Boundary terms in a cluster bound for the t–J model on a chain with four-rings and four sites per cell at n = 1/2

Spin-½ electrons move on an infinite one-dimensional lattice with sites A, B, C and D in each cell, and the operators c are projected so that no site is doubly occupied. Each cell's bonds, with the far end's cell offset in brackets, are of three types:
  α: A–B, A–B(1)
  β: A–C, A–C(1)
  γ: B–D
Coordination numbers are 4 for A, 3 for B, 2 for C, and 1 for D.

  H = Σ_bonds [−t T_ij + J(S_i·S_j − (1/4) n_i n_j)],

with T_ij = Σ_σ (c†_iσ c_jσ + h.c.), n_i = n_i↑ + n_i↓ and S_i the spin at i. Here t = 1 and J = 1. There are n = 1/2 electrons per site, or 2 per cell, and e is the ground-state energy per site.

Take the cluster A0 B0 A1 B1 C1 D1, with sites numbered 1 to 6 in that order. Sites are named by position, so B1 is site B of cell 1. Which equalities between the means of equivalent operators raise its lower bound on e most, starting from equal weights?

Bounds are rounded outwards (lower ones down, upper ones up). Gaps and percentages come from the printed numbers.

Averaging a ground state over the lattice's symmetries keeps its energy and gives equivalent terms equal means. So if a cluster operator h has the same total coefficient, for each type of term, as one cell of H − μ Σ n_i, then 4e − 2μ = ⟨h⟩, which is at least the lowest level λ of h over all sectors of particle number and Sᶻ. Each bound has its own best μ, and a cluster's means refer to a mixture of the lowest states of h with the right density. The cluster has the bonds α 12 14 34, β 15 35, γ 46. Equal weights give
  h = −(2/3)(T_12 + T_14 + T_34) − (T_15 + T_35 + T_46) + (2/3)(S_1·S_2 + S_1·S_4 + S_3·S_4) − (1/6)(n_1 n_2 + n_1 n_4 + n_3 n_4) + (S_1·S_5 + S_3·S_5 + S_4·S_6) − 0.25(n_1 n_5 + n_3 n_5 + n_4 n_6) − μ[0.5(n_1 + n_2 + n_3 + n_4) + (n_5 + n_6)],
and e ≥ −0.9353 at μ ≈ −0.34. The largest sector has 90 states. Some of the means that should agree are (uncertified)
  T_12 0.664, T_14 0.364, T_34 0.475;
  S_1·S_2 −0.040, S_1·S_4 −0.007, S_3·S_4 −0.117;
  n_1 n_2 0.110, n_1 n_4 0.296, n_3 n_4 0.244;
  T_15 0.595, T_35 0.727;
  S_1·S_5 −0.168, S_3·S_5 −0.075;
  n_1 n_5 0.230, n_3 n_5 0.133;
  n_1 0.573, n_3 0.498;
  n_2 0.376, n_4 0.566.

Upper bounds come from trial states. Uncorrelated sites, filled at random, have energy −5/64. A Fermi sea with one fixed spin direction on each site (a net spin of 0.25 per site) gives e ≤ −0.6554. Matrix-product states of bond dimension 16, 40 and 100 give e ≤ −0.8217, −0.8266 and −0.8273. A gap is the distance from a lower bound to −0.8273, relative to the energy −5/64 + 0.8273 ≈ 0.7492 gained over the uncorrelated sites.

If operators F and G are equivalent in the lattice, a multiple of F − G may be added to h, and the best one forces ⟨F⟩ = ⟨G⟩. We write S_ij = ½ c†_i σ c_j + h.c. (σ being the Pauli matrices). For the five types of operator whose means disagree most, among simple ones on up to three orbitals, imposing just the most violated relation gives
  T_12 − T_14, with mean 0.300: e ≥ −0.9247;
  T_36 − T_16, with mean 0.274: e ≥ −0.9297;
  n_4 T_12 − n_2 T_14, with mean 0.216: e ≥ −0.9269;
  S_1·S_46 − S_3·S_46, with mean 0.192: e ≥ −0.9312;
  n_4 − n_2, with mean 0.190: e ≥ −0.9324.
Each step below makes such trials and keeps the best, reoptimizing all coefficients. An arrow is a translation, and ~ another symmetry.
step | F | G | their sites | ⟨F⟩, ⟨G⟩ before | both after | lower bound | its rise as a share of the starting gap
1 | T_12 | T_14 | A0 B0 ~ A0 B1 | 0.664, 0.364 | 0.498 | −0.9247 | 10%
2 | n_4 T_36 | n_4 T_16 | B1 A1 D1 ~ B1 A0 D1 | 0.084, −0.075 | −0.006 | −0.9221 | 2.4%
3 | n_1 n_4 | n_1 n_2 | A0 B1 ~ A0 B0 | 0.273, 0.099 | 0.249 | −0.9174 | 4.4%
4 | n_1 n_5 | n_3 n_5 | A0 C1 ~ A1 C1 | 0.200, 0.121 | 0.161 | −0.9152 | 2.0%
5 | S_4·S_12 | S_2·S_14 | B1 A0 B0 ~ B0 A0 B1 | 0.046, 0.004 | 0.013 | −0.9136 | 1.5%
6 | n_1 T_45 | n_3 T_45 | A0 B1 C1 ~ A1 B1 C1 | 0.155, 0.124 | 0.148 | −0.9132 | 0.4%
7 | S_1·S_2 | S_3·S_4 | A0 B0 → A1 B1 | −0.055, −0.084 | −0.071 | −0.9127 | 0.5%
8 | T_36 | T_16 | A1 D1 ~ A0 D1 | 0.186, 0.146 | 0.165 | −0.9122 | 0.5%
9 | S_4·S_15 | S_4·S_35 | B1 A0 C1 ~ B1 A1 C1 | −0.120, −0.130 | −0.125 | −0.9120 | 0.2%
10 | S_1·S_6 | S_3·S_6 | A0 D1 ~ A1 D1 | −0.011, −0.019 | −0.014 | −0.9119 | 0.1%
11 | S_1·S_5 | S_3·S_5 | A0 C1 ~ A1 C1 | −0.108, −0.113 | −0.111 | −0.9118 | 0.1%
12 | n_1 T_36 | n_3 T_16 | A0 A1 D1 ~ A1 A0 D1 | 0.075, 0.069 | 0.074 | −0.9118 | 0%

At step 5 the largest mismatch, 0.050 between T_34 and T_14, would have gained 0.0006, against 0.0016 for the one kept. Steps 2, 5, 6, 8, 9, 10 and 12 bring in operators that h did not contain. Rounded to three decimals, the final certificate, at μ = −0.478, adds to h
  0.14(T_12 − T_14) − 0.102(n_4 T_36 − n_4 T_16) + 0.278(n_1 n_4 − n_1 n_2) + 0.284(n_1 n_5 − n_3 n_5) + 0.321(S_4·S_12 − S_2·S_14) + 0.205(n_1 T_45 − n_3 T_45) + 0.137(S_1·S_2 − S_3·S_4) + 0.062(T_36 − T_16) + 0.207(S_4·S_15 − S_4·S_35) + 0.09(S_1·S_6 − S_3·S_6) + 0.225(S_1·S_5 − S_3·S_5) + 0.08(n_1 T_36 − n_3 T_16).
With 0, 1, 2, … electrons the lowest levels are about 0.00, −1.61, −2.668, −2.691, −2.691, −2.21, −1.63. The proved minimum gives e ≥ [−2.6912 − 0.478 × 2]/4 = −0.9118.

Optimizing the weights of H's terms imposes 11 relations and gives −0.9135. Whole families add to that:
family | more relations | lower bound | share of that gap closed
+ S_k·S_ij | 13 | −0.9117 | 2.1%
+ n_k S_i·S_j | 13 | −0.9120 | 1.7%
+ n_k T_ij | 13 | −0.9127 | 0.9%
+ n_k n_i n_j | 3 | −0.9132 | 0.3%
+ n_i n_j | 1 | −0.9133 | 0.2%
+ S_i·S_j | 1 | −0.9134 | 0.1%
+ the families on up to two orbitals together | 3 | −0.9131 | 0.5%
+ the families on up to three orbitals together | 45 | −0.9114 | 2.4%
The single families' largest mismatches at the optimized weights are S_4·S_12 0.038 against S_2·S_14 0.007; n_4 S_1·S_2 −0.037 against n_2 S_1·S_4 −0.052; n_1 T_56 0.004 against n_3 T_56 −0.013; n_3 n_5 n_6 0.067 against n_1 n_5 n_6 0.064; n_3 n_6 0.233 against n_1 n_6 0.224; S_1·S_6 −0.009 against S_3·S_6 −0.020.
The family T_ij, with one relation, gains next to nothing alone and has no row. The last row took 1 s from a warm start, and the twelve chosen relations reach 98% of its gain over their starting point.

The gap 0.0841 of the best bound splits among the terms of H by the difference of their uncertified means:
term | coefficient per site | mean in the bound | in the best trial state | part of the gap
T_ij on α bonds | −0.5 | 0.4831 | 0.4305 | 0.026
S_i·S_j on α bonds | 0.5 | −0.0647 | −0.0908 | −0.013
n_i n_j on α bonds | −0.125 | 0.2265 | 0.2945 | −0.009
T_ij on β bonds | −0.5 | 0.6718 | 0.5488 | 0.062
S_i·S_j on β bonds | 0.5 | −0.1106 | −0.0659 | 0.022
n_i n_j on β bonds | −0.125 | 0.1594 | 0.1947 | −0.004
T_ij on γ bonds | −0.25 | 0.7219 | 0.7034 | 0.005
S_i·S_j on γ bonds | 0.25 | −0.0399 | −0.0592 | −0.005
n_i n_j on γ bonds | −0.0625 | 0.1230 | 0.1209 | 0.0001

Result: −0.9114 ≤ e ≤ −0.8273, a gap of 11%. The lower bound comes from adding the families on up to three orbitals together, by a separate certificate that is not shown. The best mean-field energy found, −0.6554, is too high by 0.1719 to 0.2560.